Free energy of dense polymers with rings on the square lattice

Each edge of the infinite square lattice is empty (0) or carries a bond (1). A vertex has Boltzmann weight 1 with one bond or two bonds in line; 3 with two bonds at a right angle; and is otherwise forbidden. Bound κ = lim Z^(1/N), where Z sums these weights on a rectangle of N vertices, with the outgoing edges free. The free energy per vertex is −kT ln κ.

Bounds are rounded outwards (lower ones down, upper ones up), and the gaps between them come from the printed numbers.

Let λₙ and μₙ be the growth factors of Z per row on an open strip and on a cylinder, with rows of n vertices. Building Z column by column instead uses a matrix S that is symmetric, because the weights are mirror symmetric. Rayleigh's principle for S, with half of a strip as trial vector, gives κ^(n−m) ≥ λₙ/λₘ for even m < n, and tr Sⁿ gives κⁿ ≤ μₙ for even n (Calkin–Wilf).

Each growth factor is the top eigenvalue of a transfer matrix T, in which a row stands for the n edges that lead to the next. Rows equivalent under spatial symmetry form one class. Entry (i, j) sums the weights of all rows of class j that can follow one of class i. Rows that are forbidden, or that nothing can follow, are left out.

With no vertices a row is one free edge, so λ₀ = 2.
Strip of 1, on 0, 1: T = [3 7; 7 1], so λ₁ = 2 + 5√2 ≈ 9.0711.
Strip of 2, on 00, 01, 11: T = [5 20 25; 10 26 4; 25 8 1] has the characteristic factor x³ − 32x² − 696x + 12480, so λ₂ ≈ 41.523.
Cylinder of 2, joined both ways round, on 00, 01, 11: T = [3 12 19; 6 19 1; 19 2 1] has the characteristic factor x³ − 23x² − 356x + 6424, so μ₂ ≈ 27.442.
Strip of 3, on 000, 001, 010, 011, 101, 111: T = [8 34 13 74 33 88; 17 35 37 95 3 13; 13 74 1 8 88 16; 37 95 4 17 13 4; 33 6 88 26 0 1; 88 26 16 8 1 1] maps (23, 20, 19, 18, 16, 16) to (4379, 3760, 3606, 3405, 3035, 3024), so 3760/20 ≤ λ₃ ≤ 4379/23. Numerically, λ₃ ≈ 189.18.
Cylinder of 3, on 000, 001, 011, 111: T = [4 21 45 28; 7 31 34 10; 15 34 20 1; 28 30 3 1] has the characteristic factor x³ − 56x² − 2186x + 36712, so μ₃ ≈ 77.993.
Strip of 4, on 0000, 0001, 0010, 0011, 0101, 0110, 0111, 1001, 1011, 1111: T = [13 54 46 124 84 58 254 58 246 313; 27 61 104 134 126 127 329 7 36 49; 23 104 60 135 130 7 41 123 325 52; 62 134 135 315 28 28 59 24 52 13; 42 126 130 28 313 13 53 12 49 4; 58 254 14 56 26 1 8 313 104 16; 127 329 41 59 53 4 17 49 17 4; 58 14 246 48 24 313 98 1 6 10; 123 36 325 52 49 52 17 3 10 1; 313 98 104 26 8 16 8 10 2 1] maps (53, 45, 44, 41, 35, 41, 36, 40, 34, 33) to (45702, 38828, 38073, 35580, 30438, 35239, 31060, 34271, 29523, 28366), so 34271/40 ≤ λ₄ ≤ 30438/35. Numerically, λ₄ ≈ 864.22.
Cylinder of 4, on 0000, 0001, 0011, 0101, 0111, 1111: T = [7 52 136 36 276 199; 13 87 146 69 220 19; 34 146 230 6 44 10; 18 138 12 199 38 1; 69 220 44 19 21 1; 199 76 40 2 4 1] maps (40, 33, 31, 24, 26, 25) to (19227, 15768, 14846, 11435, 12411, 11885), so 11885/25 ≤ μ₄ ≤ 19227/40. Numerically, μ₄ ≈ 478.13.

Each eigenvalue lies between a Rayleigh quotient and the largest ratio (Tv)ᵢ/vᵢ of a positive vector (Collatz–Wielandt), and what follows uses those enclosures unrounded, or the exact values. The table skips some odd n, takes the best m, and gives the least gap so far in ln κ over the estimated entropy, Δ ≈ 0.81 per vertex.
n | m | κ ≥ | κ ≤ | gap/Δ | time
1 | 0 | 4.5355 | – | – | <0.01 s
2 | 0 | 4.5565 | 5.2386 | 17% | <0.01 s
3 | 0 | 4.5563 | – | 17% | <0.01 s
4 | 2 | 4.5621 | 4.6762 | 3.0% | <0.01 s
5 | 2 | 4.5619 | – | 3.0% | <0.01 s
6 | 4 | 4.5635 | 4.5890 | 0.69% | <0.01 s
8 | 6 | 4.5639 | 4.5703 | 0.17% | <0.01 s
10 | 8 | 4.5640 | 4.5658 | 0.049% | 0.01 s
12 | 10 | 4.56409 | 4.56458 | 0.013% | 0.04 s
14 | 12 | 4.56410 | 4.56425 | 0.0041% | 0.1 s
16 | 14 | 4.564105 | 4.564149 | 0.0012% | 0.6 s

Parity matters here: λ₂/λ₁ = 4.578 exceeds κ and μ₃^(1/3) = 4.273 is below κ.

Altogether 1.5182224 ≤ ln κ ≤ 1.5182321. With all weights raised to the powers 1 ∓ 0.01, μ₁₆ gives κ ≤ 4.531900 and κ ≤ 4.596764. As ln κ is convex in that power, chords to κ ≥ 4.564105 bound its slope, the mean log weight per vertex: 0.7081 ≤ ⟨ln w⟩ ≤ 0.7131. So the entropy has 0.8051 ≤ ln κ − ⟨ln w⟩ ≤ 0.8102.